Consistent marginals for the spin-1 Heisenberg trimerized chain with biquadratic exchange

Each cell n ∈ ℤ has spins aₙ, bₙ and cₙ of length 1 (ħ = 1), and

H = Σₙ [aₙ·bₙ + bₙ·cₙ + 2 [cₙ·aₙ₊₁ + (cₙ·aₙ₊₁)²] + (aₙ·bₙ)² + (bₙ·cₙ)²].

Bound the ground-state energy per cell, e, by requiring a cluster's density matrix to look translation invariant.

Gaps and percentages come from the printed, rounded numbers, unless stated otherwise.

On the consecutive sites a₁, b₁, c₁, a₂, b₂, c₂ (written a₁…c₂), sharing each term equally among its copies gives

K = (1/2) [a₁·b₁ + a₂·b₂ + b₁·c₁ + b₂·c₂ + (a₁·b₁)² + (a₂·b₂)² + (b₁·c₁)² + (b₂·c₂)²] + 2 [c₁·a₂ + (c₁·a₂)²],

whose translates add up to H. The lowest sectors of K begin at 0.710 for total spin 0 (15 multiplets), 0.878 for 1 (36) and 0.878 for 2 (40). So e ≥ 0.710 (bounds are verified and rounded outwards). Averaged over translations, the true state has the same reduced density matrix (marginal) on a₁b₁c₁ and a₂b₂c₂, and minimizing ⟨K⟩ under that condition raises the bound to 0.822. To see what matters, each row below requires one more operator to have the same mean on all its copies in the cluster. Each was picked for its gain and simplicity, from up to 13 tried at that step.

operator | copies' means in the previous optimal density matrix | e ≥ | part of the full gain so far | lost if only this row is dropped (from unrounded values)
aₙ·bₙ | −0.91, −0.62 | 0.780 | 63% | 36%
(aₙ·bₙ)² | 1.02, 1.17 | 0.820 | 98% | 14%
bₙ·cₙ | −0.718, −0.762 | 0.821 | 99% | 1%

The multipliers of these conditions add terms that cancel between translates. Rounded, they give the certificate

K′ = a₂·b₂ + 0.5 b₁·c₁ + 0.5 b₂·c₂ + 2 c₁·a₂ + (a₂·b₂)² + 0.5 (b₁·c₁)² + 0.5 (b₂·c₂)² + 2 (c₁·a₂)².

The cluster also holds a₁, which this operator leaves free but the sectors count. The lowest sectors of K′ begin at 0.820 for total spin 0, 0.820 for 1 and 0.820 for 2. So e ≥ 0.820. The last row's 0.821 uses the multipliers before rounding, and the full 0.822 uses all the conditions, in separate certificates.

Matrix-product states of bond dimension χ give e ≤ 1.590 (χ = 2), 1.130 (χ = 4), 1.055 (χ = 8), 1.030 (χ = 16) and 1.025 (χ = 32). The best product state found has 4.000, so the correlation energy is about 2.975. The table's three lower bounds impose no condition, equal means for the terms of H, and equal marginals. The gap from the third to 1.025 is given relative to the correlation energy.

best cluster tried of each length | states | no condition | terms of H | marginals | gap | time
b₁…b₂ | 81 | 0.763 | 0.763 | 0.763 | 8.8% | 0.03 s
a₁…b₂ | 243 | 0.820 | 0.822 | 0.822 | 6.8% | 0.2 s
a₁…c₂ | 729 | 0.710 | 0.822 | 0.822 | 6.8% | 0.3 s
b₁…b₃ | 2187 | 0.852 | 0.927 | 0.928 | 3.3% | 0.5 s
a₁…b₃ | 6561 | 0.889 | 0.941 | 0.941 | 2.8% | 6 s

Hence 0.941 ≤ e ≤ 1.025. The lower bound comes from the marginals on a₁…b₃, by a separate certificate that is not printed. On a₁…b₃, operators outside H add nothing to the digits of 0.941.

uncertified mean | optimum on 6 spins | on 8 | trial state
aₙ·bₙ | −0.743 | −0.700 | −0.555
bₙ·cₙ | −0.743 | −0.700 | −0.784
cₙ·aₙ₊₁ | −0.948 | −0.947 | −0.946
(aₙ·bₙ)² | 1.086 | 1.100 | 1.148
(bₙ·cₙ)² | 1.086 | 1.100 | 1.072
(cₙ·aₙ₊₁)² | 1.017 | 1.018 | 1.018

The optimum has entropy under 0.01 bits on a₁…c₂ but 2.99 on a₁b₁c₁, a drop that no translation-invariant state can have. On a₁…b₃ the drop is 1.3 bits.

With coefficient g on O = (cₙ·aₙ₊₁)², equal marginals within a₁…b₃ and freshly optimized trial states with χ ≤ 16 give:

g | e ≥ | e ≤ | product state | gap | ⟨O⟩ at the optimum | in the trial state
0.5 | −0.770 | −0.742 | 1.000 | 1.6% | 1.956 | 2.024
1 | −0.098 | −0.010 | 2.000 | 4.4% | 1.092 | 1.101
2 | 0.941 | 1.030 | 4.000 | 3.0% | 1.018 | 1.018
3 | 1.953 | 2.041 | 5.000 | 3.0% | 1.008 | 1.008
4 | 2.959 | 3.047 | 6.000 | 3.0% | 1.005 | 1.005